Free energy of the spin-½ Heisenberg antiferromagnet on the edge-decorated honeycomb lattice with two types of bond at T = 5

The infinite edge-decorated honeycomb lattice has sites A to E in each cell (x,y). With a bare letter meaning cell 0, the bonds of type 1 are the translates of A–B, A–C and A–E(0,−1); those of type 2 are the translates of B–D(−1,0), C–D and D–E. Each site has Pauli matrices σ = (X, Y, Z), and H is the sum of σᵢ·σⱼ over bonds of type 1 and (1/4) σᵢ·σⱼ over bonds of type 2. Bound f = −T ln tr e^(−H/T) per site.

Bounds are rounded outwards (lower ones down, upper ones up). Gaps and their scale Δ come from the printed numbers, and Δ is rounded up.

Cover the lattice with copies of a tile of N sites. The product of their Gibbs states gives Nf ≤ −T ln tr e^(−H_tile/T) + ⟨cut bonds⟩ (Gibbs–Bogoliubov). For a lower bound, put bonds related by H's symmetries in one class, and divide each coupling in the tile by the share of its class that the tiles keep. H is then the mean of that tiling's symmetric images, and as f is concave in H, Nf is at least the scaled tile's free energy.

The tile 1 = E(0,−1), 2 = A, 3 = B, 4 = C, 5 = D has these levels.
total spin 1/2: the characteristic polynomial has the factor 64E³ + 464E² + 396E − 1217, and the levels are −5.494, (−5 − 2√13)/4, −2.936, (−5 + 2√13)/4, 1.179
total spin 3/2: the characteristic polynomial has the factor 64E³ + 80E² − 948E + 679, and the levels are −4.798, 0.807, 5/4, 2.741
total spin 5/2: 13/4
With them unrounded, the trace is 2e^(1.10) + 4e^(0.96) + 2e^(0.61) + 2e^(0.59) + 2e^(−0.11) + … ≈ 39.06, and the cut bonds average zero, so f ≤ −3.6650. Scaling 4–5 by 3 makes the trace 2e^(1.35) + 4e^(0.89) + 2e^(0.71) + 2e^(0.52) + 4e^(0.02) + … ≈ 40.3304, so f ≥ −3.6972.

These are the bounds from the tiles found to keep the most squared coupling, with times that leave out that search.
N | bonds kept | f ≥ | f ≤ | time
5 | 4 of 6 | −3.6972 | −3.6650 | 0.01 s
10 | 9 of 12 | −3.6845 | −3.6669 | 0.2 s

Now order the sites by y, then x, then letter. Give each a shield, a few earlier sites, and let h be its bonds to earlier sites. By strong subadditivity, f is at least the mean over sites of ⟨h⟩ − T[S(site and shield) − S(shield)]. Each term alone is at least −T ln λmax(R), where R is e^(−h/T) traced over the site.
A has the earlier neighbour E(0,−1), and R = 2.139. Its shield then grows by D(−1,0), E(1,−1), E(−1,0), E(2,−1), E(−2,0).
B has the earlier neighbours A, D(−1,0), and R has eigenvalues 2.081, 2.169 (×3).
C has the earlier neighbour A, and R = 2.139. Its shield then grows by E(1,−1), E(−1,0), E(2,−1), E(−2,0), E(3,−1).
D has the earlier neighbour C, and R = 2.008. Its shield then grows by E(1,−1), E(−1,0), E(2,−1), E(−2,0), E(3,−1).
E has the earlier neighbour D, and R = 2.008. Its shield then grows by E(−1,0), E(2,−1), E(1,−1), E(−2,0), E(3,−1).
So −ln(2.139 × 2.169 × 2.139 × 2.008 × 2.008) gives f ≥ −3.69. The Markov entropy decomposition instead minimizes that mean over density matrices that agree wherever their images under H's symmetries overlap, with shields grown to k sites. Its gap to the best tiling's f ≤ −3.6669 is given relative to Δ = 0.214, the most that the best lower bound lets f lie below −T ln 2.
k | unknown averages | f ≥ | gap/Δ | time
1 | 3 | −3.6820 | 7.1% | 0.1 s
2 | 8 | −3.6791 | 5.7% | 0.2 s
3 | 28 | −3.6791 | 5.7% | 0.2 s
4 | 83 | −3.6791 | 5.7% | 0.4 s
5 | 337 | −3.6791 | 5.7% | 2 s
6 | 1159 | −3.6791 | 5.7% | 16 s

These are some uncertified averages in the density matrices that attain those bounds, with a dash where none of them holds the sites.
average | k = 1 | k = 2 | k = 6
⟨XX⟩ on A, B | −0.234 | −0.234 | −0.234
⟨XX⟩ on B, D(−1,0) | −0.065 | −0.052 | −0.052
⟨ZZ⟩ on A, D(−1,0) | 0.163 | 0.010 | 0.010
⟨ZZ⟩ on E(0,−1), D(−1,0) | – | −0.002 | −0.002
⟨ZZ⟩ on C, E(1,−1) | – | 0.0002 | 0.0001
⟨ZZ⟩ on A, E(1,−1) | – | −0.001 | −2×10⁻⁵
⟨ZZ⟩ on E, E(−1,0) | – | 0 | 5×10⁻⁶
⟨ZZ⟩ on D, E(−1,0) | – | 0 | −5×10⁻⁶

For comparison, the high-temperature series −T ln 2 − (153/160)T⁻¹ − (39/64)T⁻² + (4047/5120)T⁻³ is no bound. It is set beside the bounds on f here.
T | k = 4 ≥ | tiles ≤ | series
20 | −13.913 | −13.910 | −13.912
10 | −7.034 | −7.029 | −7.032
5 | −3.680 | −3.666 | −3.675
5/2 | −2.187 | −2.125 | −2.162
5/4 | −1.751 | −1.503 | −1.617